Weighted Anderson clusters for the spin-1 Heisenberg bond-alternating chain

Each cell n ∈ ℤ has spins aₙ and bₙ of length 1 (ħ = 1), and

H = Σₙ [aₙ·bₙ + 0.5 bₙ·aₙ₊₁].

Bound the ground-state energy per cell, e, by sharing each coupling among its copies in a finite cluster, equally and then optimally.

Gaps and percentage ranges come from the printed, rounded bounds, and the ranges are rounded outwards (lower ends down, upper ends up).

If the translates of K add up to H, then e is at least K's lowest level. All bounds are verified and rounded outwards. On the consecutive sites a₁, b₁, a₂, equal shares give

K = a₁·b₁ + (1/2) b₁·a₂.

For total spin 1, with a₁ + b₁ of length 0, 1 or 2, the matrix is [[−2, √3/3, 0], [√3/3, −5/4, √15/12], [0, √15/12, 1/4]]. The sectors of K begin at −1.5 for total spin 0 (1 multiplet), −(2 + √7)/2 ≈ −2.323 for 1 (3), −√3/2 ≈ −0.866 for 2 (2) and 1.5 for 3 (1). So e ≥ −2.323.

On the consecutive sites a₁, b₁, a₂, b₂, a₃ (written a₁…a₃), equal shares give

K = (1/2) (a₁·b₁ + a₂·b₂) + (1/4) (b₁·a₂ + b₂·a₃).

The lowest sectors of K begin at −2.004 for total spin 0 (6 multiplets), −2.271 for 1 (15), −1.740 for 2 (15) and −0.968 for 3 (10). So e ≥ −2.271.

The lowest multiplet has ⟨a₁·b₁⟩ = −1.85 and ⟨a₂·b₂⟩ = −1.65; ⟨b₁·a₂⟩ = −0.84 and ⟨b₂·a₃⟩ = −1.24. To first order, moving part of a positive coupling to a copy with a higher mean raises the level. Optimizing and rounding gives

K = 0.3 a₁·b₁ + 0.7 a₂·b₂ + 0.3 b₁·a₂ + 0.2 b₂·a₃.

The lowest sectors of K begin at −2.059 for total spin 0, −2.240 for 1, −1.877 for 2 and −1.272 for 3. So e ≥ −2.240.

Matrix-product states of bond dimension χ give e ≤ −2.061 (χ = 2), −2.180 (χ = 4), −2.185 (χ = 8) and −2.188 (χ = 16 to 48). For 8 of the 14 clusters tried, picked by their results, the table has the lower bound with equal shares, that level's total spin, and the bound with optimized shares. A gap is the distance to −2.188 as a fraction of |e| ≈ 2.188.

cluster | spins | states | equal shares | total spin | gap | optimized | gap | time
a₁b₁a₂ | 3 | 27 | −2.323 | 1 | 6.2% | −2.323 | 6.2% | 0.01 s
a₁…b₂ | 4 | 81 | −2.323 | 0 | 6.2% | −2.323 | 6.2% | 0.01 s
a₁…a₃ | 5 | 243 | −2.271 | 1 | 3.8% | −2.240 | 2.4% | 0.03 s
b₁…a₄ | 6 | 729 | −2.261 | 0 | 3.3% | −2.240 | 2.4% | 0.07 s
a₁…a₄ | 7 | 2187 | −2.248 | 1 | 2.7% | −2.214 | 1.2% | 0.08 s
a₁…b₄ | 8 | 6561 | −2.246 | 0 | 2.7% | −2.214 | 1.2% | 0.3 s
b₁…a₅ | 8 | 6561 | −2.238 | 0 | 2.3% | −2.214 | 1.2% | 0.4 s
a₁…a₅ | 9 | 19683 | −2.235 | 1 | 2.1% | −2.203 | 0.69% | 1 s

So −2.203 ≤ e ≤ −2.188. The lower bound comes from the row a₁…a₅, whose shares are listed below. Optimized, a₁…a₄ already beats the −2.235 of nine spins with equal shares. On a₁…a₄ optimizing gains 0.034. With the rest kept equal, reweighting aₙ·bₙ alone recovers 67% of the unrounded gain; bₙ·aₙ₊₁ alone, 55% (separate gains need not add up).

On a₁…a₅, the rounded shares below, listed from left to right, prove e ≥ −2.203. At the optimum, some state of the lowest level gives all copies of a term one mean. The means are uncertified.

term | copies' means at equal shares | new shares | common mean at the optimum | trial state
aₙ·bₙ | −1.89, −1.78, −1.73, −1.63 | 0.05, 0.31, 0.41, 0.23 | −1.747 | −1.784
bₙ·aₙ₊₁ | −0.76, −0.85, −0.94, −1.27 | 0.09, 0.19, 0.17, 0.05 | −0.911 | −0.810

The classical energy is −1.5, so fluctuations deepen it by 45.8 to 46.9%. Linear spin-wave theory gives −2.0997, above [−2.203, −2.188].

With coupling J on bₙ·aₙ₊₁, the cluster a₁…a₃ has these rounded best shares. The upper bounds use χ ≤ 16.

J | equal-share bound | shares of aₙ·bₙ | bₙ·aₙ₊₁ | e ≥ | e ≤
0.25 | −2.068 | 0.15, 0.85 | 0.15, 0.1 | −2.0530 | −2.0442
0.75 | −2.568 | 0.25, 0.75 | 0.5, 0.25 | −2.534 | −2.464
1 | −2.916 | 1/3, 2/3 | 2/3, 1/3 | −2.874 | −2.802
1.5 | −3.693 | 0.4, 0.6 | 1, 0.5 | −3.641 | −3.540